Delsarte–Yudin bounds for 26 particles on the sphere S² with the attractive–repulsive power law r⁴ − 2r³

N = 26 classical particles lie on the unit sphere in ℝ³, and r is the chord between two. The energy E sums r⁴ − 2r³ over all 325 pairs, and E₀ is its minimum. Particles may coincide.

Bounds, including those on the energy's second difference in N, are rounded outwards (lower ones down, upper ones up). Gaps and the slack on the trial come from the printed bounds.

Write r⁴ − 2r³ as f(t), with t = x·y = 1 − r²/2. The zonal polynomials of S² are P₁ = t, P₂ = (3t² − 1)/2, P₃ = (5t³ − 3t)/2, P₄ = (35t⁴ − 30t² + 3)/8, P₅ = (63t⁵ − 70t³ + 15t)/8, … By the addition theorem, each structure factor S_k = 1 + (1/13) Σ_pairs P_k(t) is a sum of squares. For h = Σ c_k P_k,
E = 338 c₀ − 13 h(1) + Σ_pairs (f − h) + 13 Σ_(k≥1) c_k S_k,
so E₀ ≥ 338 c₀ − 13 h(1) if h ≤ f and c₁, c₂, … ≥ 0. Numerically f = −1.07 + 0.229 P₁ + 1.14 P₂ − 0.194 P₃ − 0.0575 P₄ − 0.0234 P₅ − 0.0114 P₆ + … The negative P₃ term rules out h = f.

Linear programs find h, and interval arithmetic proves h ≤ f. The dual optimum (uncertified) gives a particle w partners at each contact point t, and its first negative S_k shows the least degree worth trying next.
degree | t (w) with w ≥ 0.01 | f(t) | lower bound | next S_k ≤ −0.002 (k ≤ 30) | seconds
1 | −0.04 (25) | −1.673 | −544 | S₂ = −11 | 0.07
2 | −0.333 (19.5), 1 (5.5) | −1.598, 0 | −405.141 | – | 0.05

The best of 300 descents puts the particles on 4 sites, to within r = 0.02: 2 sites holding 7 and 2 sites holding 6. Pairs of sites lie at t = −0.380 (×1), −0.331 (×4), −0.292 (×1). Its S_k start 0.10, 0.017, 14, 6.9, 0.095, 10. Its verified energy gives −405.141 ≤ E₀ ≤ −404.589. Random positions average −346.67, so the correlation energy (the amount that the upper bound saves) is 57.92. Relative to the correlation energy, the gap is 241% at degree 1 and 0.95% at 2.

A short certificate is exactly
h = −1.19871 + 0.165 P₁ + 1.0337 P₂,
with h ≤ f proved on 19 subintervals. It has h(1) = −0.00001 against f(1) = 0, so E₀ ≥ −405.164. Its slack on the trial is 0.575. From unrounded values, the S_k supply 78.3% of that, including S₁ (39.2%) and S₂ (39.1%). The table shares out the rest, assigning the trial's pairs to the nearest local minimum of f − h.
t | P₁, P₂ | f | h | pairs | share of slack
−0.333 | −0.333, −0.334 | −1.59848 | −1.59857 | 253 | 21.6%
1 | 1, 1 | 0 | −0.00001 | 72 | 0.1%

The same h gives E₀ ≥ −0.599355N² + 0.000005N for every N.
N | lower | trial's sites × occupancy | upper
24 | −345.2284 | 4×6 | −345.2081
25 | −374.597 | 1×7 + 3×6 | −374.150
26 | −405.164 | 2×7 + 2×6 | −404.589
27 | −436.930 | 3×7 + 1×6 | −436.503
28 | −469.8942 | 4×7 | −469.8666
With the best bounds for 26, this puts E₀(27) − 2E₀(26) + E₀(25) between −2.4 and −0.3.

Must particles come close? If all pairs have r ≥ r₀, h ≤ f is only needed there, and degree 30 gives E ≥ −405.072 for r₀ = 0.02, E ≥ −404.723 for r₀ = 0.05 and E ≥ −402.95 for r₀ = 0.1. The last exceeds the upper bound, so every ground state has a pair with r < 0.1.